Chiral Rabi model with a Stark term, a Kerr term and a cross-Kerr term: bounds on ⟨a†a⟩

A doublet (σz = ±1, σ₊ = σ₋† = |↑⟩⟨↓|) couples to untruncated oscillators a and b. In units of a's quantum,
H = a†a + b†b − 0.5σz a†a + 0.05a†²a² + 0.05a†a b†b + 0.8(aσ₊ + a†σ₋) + 0.8(b†σ₊ + bσ₋).
Enclose ⟨a†a⟩ in the lowest of the states that H connects to |0,0,↓⟩ (no quanta in a, none in b).

Bounds are rounded outwards (lower ones down, upper ones up), and pivots are rounded down. Widths come from the printed numbers.

aσ₊ annihilates |0,0,↓⟩, and b†σ₊ and a†σ₋ alternately generate |0,0,↓⟩, |0,1,↑⟩, |1,1,↓⟩, |1,2,↑⟩, |2,2,↓⟩, …. In this chain d(n) = ⟨n|H|n⟩ and β(n) = ⟨n−1|H|n⟩², counting sites from 0.
|j,j,↓⟩: d(2j) = j + j + 0.5j + 0.05j(j−1) + 0.05j² = 0.1j² + 2.45j, β(2j) = 0.64j.
|j,j+1,↑⟩: d(2j+1) = j + (j+1) − 0.5j + 0.05j(j−1) + 0.05j(j+1) = 0.1j² + 1.5j + 1, β(2j+1) = 0.64(j+1).
Thus d = 0, 1, 2.55, 2.6, 5.3, 4.4, 8.25, 6.4, … and β = 0, 0.64, 0.64, 1.28, 1.28, 1.92, 1.92, 2.56, ….

The lowest state is a trial state for H + εa†a, whose lowest level therefore obeys E(ε) ≤ E(0) + ε⟨a†a⟩. So E(0) is needed from above, and E(±ε) from below. The state ψ = (50, −32, 10, −4, 1) has Σψ² = 3641 and Σdψ² = 1024 + 255 + 41.6 + 5.3 = 1325.9, and the links subtract 2(1600√0.64 + 320√0.64 + 40√1.28 + 4√1.28) ≥ 3171.56, so ⟨H⟩ ≤ (1325.9 − 3171.56)/3641 ≤ −0.5069. Its own value of a†a, (100 + 16 + 2)/3641 ≈ 0.0324, is no bound.

For ε = 0.05, d(2j) = 0.1j² + 2.5j and d(2j+1) = 0.1j² + 1.55j + 1. For any weight q > 0, a link can lower the energy by at most qψ(n)² + (β/q)ψ(n−1)², by a completed square. So H ≥ diag R, with R(n) = d(n) − q(n) − β(n+1)/q(n+1) and q(0) = 0. The weights q(2j) = 2.5j and q(2j+1) = 1.25(j+1) give
R(2j) = 0.1j² + 2.5j − 2.5j − 0.512 = 0.1j² − 0.512,
R(2j+1) = 0.1j² + 1.55j + 1 − 1.25(j+1) − 0.256 = 0.1j² + 0.3j − 0.506.
Beyond site 4, R(n) ≥ R(6) = 0.388 ≥ x = −0.5058, so there the pivots of H − x, eliminated inwards by p(n) = d(n) − x − β(n+1)/p(n+1), are at least q(n). From q(5) = 3.75, rounding down:
p(4): 5.9058 − 1.92/3.75 → 5.3938
p(3): 3.1558 − 1.28/5.3938 → 2.9184
p(2): 3.1058 − 1.28/2.9184 → 2.6672
p(1): 1.5058 − 0.64/2.6672 → 1.2658
p(0): 0.5058 − 0.64/1.2658 → 0.0001
All are positive, so E(0.05) ≥ −0.5058.

For ε = −0.05, d(2j) = 0.1j² + 2.4j and d(2j+1) = 0.1j² + 1.45j + 1. The same q gives R(2j) = 0.1j² − 0.1j − 0.512 and R(2j+1) = 0.1j² + 0.2j − 0.506. Beyond site 4, R(n) ≥ R(6) = 0.088 ≥ x = −0.5089, and from q(5) = 3.75:
p(4): 5.7089 − 1.92/3.75 → 5.1969
p(3): 3.0589 − 1.28/5.1969 → 2.8125
p(2): 3.0089 − 1.28/2.8125 → 2.5537
p(1): 1.5089 − 0.64/2.5537 → 1.2582
p(0): 0.5089 − 0.64/1.2582 → 0.0002
So E(−0.05) ≥ −0.5089.

Hence ⟨a†a⟩ ≥ (−0.5058 + 0.5069)/0.05 = 0.022 and ⟨a†a⟩ ≤ (−0.5069 + 0.5089)/0.05 = 0.04. With more digits in the energies, and ⟨a†a⟩ ≈ 0.0305 as the scale:
last site kept | ε | lower | upper | width/⟨a†a⟩
2 | ±0.1 | −0.10 | 0.15 | 8.2
2 | ±0.01 | −1.15 | 1.20 | 77
2 | ±0.001 | −11.7 | 11.8 | 770
4 | ±0.1 | 0.0281 | 0.0331 | 0.16
4 | ±0.01 | 0.021 | 0.040 | 0.62
4 | ±0.001 | −0.06 | 0.12 | 5.9
8 | ±0.1 | 0.0290 | 0.0323 | 0.11
8 | ±0.01 | 0.03037 | 0.03070 | 0.011
8 | ±0.001 | 0.030518 | 0.030552 | 0.0011

The curvature −E″(0) ≈ 0.032 adds about 0.032|ε| to the width at small ε, while errors in the energies are divided by |ε|. From the row with last site 8 and ε = ±0.001, 0.030518 ≤ ⟨a†a⟩ ≤ 0.030552.